A particle in a convex hexagon

The vertices are A(0, 0), B(3, 0), C(7, 2), D(5, 5), E(1, 5) and F(0, 4). Bound the lowest eigenvalue λ of the continuum −∇² with hard walls.

Bounds are rounded outwards (lower ones down, upper ones up), and mean energies are rounded up. Gaps and errors come from the printed bounds.

Each side has a linear function d that vanishes on it, and a point's distance from it is d/|∇d|.

side | function | length | value at (3, 3) | length/distance
AB | d₁ = y | 3 | 3 | 1
BC | d₂ = 2y + 3 − x | 2√5 | 6 | 5/3
CD | d₃ = 25 − 3x − 2y | √13 | 10 | 13/10
DE | d₄ = 5 − y | 4 | 2 | 2
EF | d₅ = x + 4 − y | √2 | 4 | 1/2
FA | d₆ = x | 4 | 3 | 4/3

The area is S = 27.5, the perimeter P = 20.492, and the last column adds up to Q = 7.8000. As d₂ + 2d₄ + d₆ = 13, the inradius is R ≤ 13/(√5 + 2 + 1) ≤ 2.483. With j = 2.4048255… the first zero of J₀, the classical inequalities for convex regions give:

name | inequality | bound
Hersch | λ ≥ (π/2R)² | 0.4002
Makai | λ ≥ (πP/4S)² | 0.3425
Faber–Krahn | λ ≥ πj²/S | 0.6606
Pólya–Szegő | λ ≤ j²Q/2S | 0.8202
Pólya | λ ≤ (πP/2S)² | 1.371

Next, |∇ψ|² = (∂yψ)² + (∂xψ)². The longest chords in these directions are 5×(0, 1) (between E and (1, 0)) and 7×(1, 0) (between C and (0, 2)). On a chord t×v, the squared derivative along v costs at least π²/t², so λ ≥ π²(1/25 + 1/49) ≥ 0.5962.

Barta's bound is the infimum of −∇²φ/φ for a positive φ. With φ = d₁^0.1 d₂^0.9 d₃^0.6 d₄^0.6 d₅^0.1 d₆^0.9 that ratio is

0.09/d₁² + 0.45/d₂² + 3.12/d₃² + 0.24/d₄² + 0.18/d₅² + 0.09/d₆² − 0.36/(d₁d₂) + 0.24/(d₁d₃) + 0.12/(d₁d₄) + 0.02/(d₁d₅) + 1.08/(d₂d₃) + 2.16/(d₂d₄) + 0.54/(d₂d₅) + 1.62/(d₂d₆) − 1.44/(d₃d₄) + 0.12/(d₃d₅) + 3.24/(d₃d₆) − 0.12/(d₄d₅) − 0.18/(d₅d₆).

Exact Bernstein coefficients on 15 triangles show it to be at least 0.456. At (2.7, 2.7), where d = (2.7, 5.7, 11.5, 2.3, 4, 2.7), it is 0.4573. This bound is below Faber–Krahn's.

Crouzeix–Raviart elements prove λ₂ ≥ 1.54, so Temple's bound is mean − variance/(1.54 − mean). The trial states are d₁d₂d₃d₄d₅d₆ times a polynomial. The mean energy and variance below belong to the polynomial that is best for Temple, and Rayleigh's upper bound has its own.

degree | terms | mean | variance | Temple | Rayleigh | gap/Rayleigh | time
0 | 1 | 0.7780 | 0.2521 | 0.4471 | 0.7780 | 43% | 7 ms
1 | 3 | 0.77204 | 0.2309 | 0.4713 | 0.7559 | 38% | 9 ms
2 | 6 | 0.7811 | 0.1866 | 0.5352 | 0.7370 | 27% | 9 ms
4 | 15 | 0.8645 | 0.17734 | 0.6019 | 0.7288 | 17% | 20 ms
6 | 28 | 0.9003 | 0.1701 | 0.6343 | 0.7263 | 13% | 30 ms
8 | 45 | 0.9102 | 0.1612 | 0.6542 | 0.72539 | 9.8% | 40 ms

Lehmann–Goerisch with 606 quintic finite-element functions gives 0.7247378 ≤ λ ≤ 0.7247390. Measured from the latter, Temple's error at degree 8 is about 110 times Rayleigh's. At B, with 153.4°, ψ grows as r^1.17, but these polynomials as r².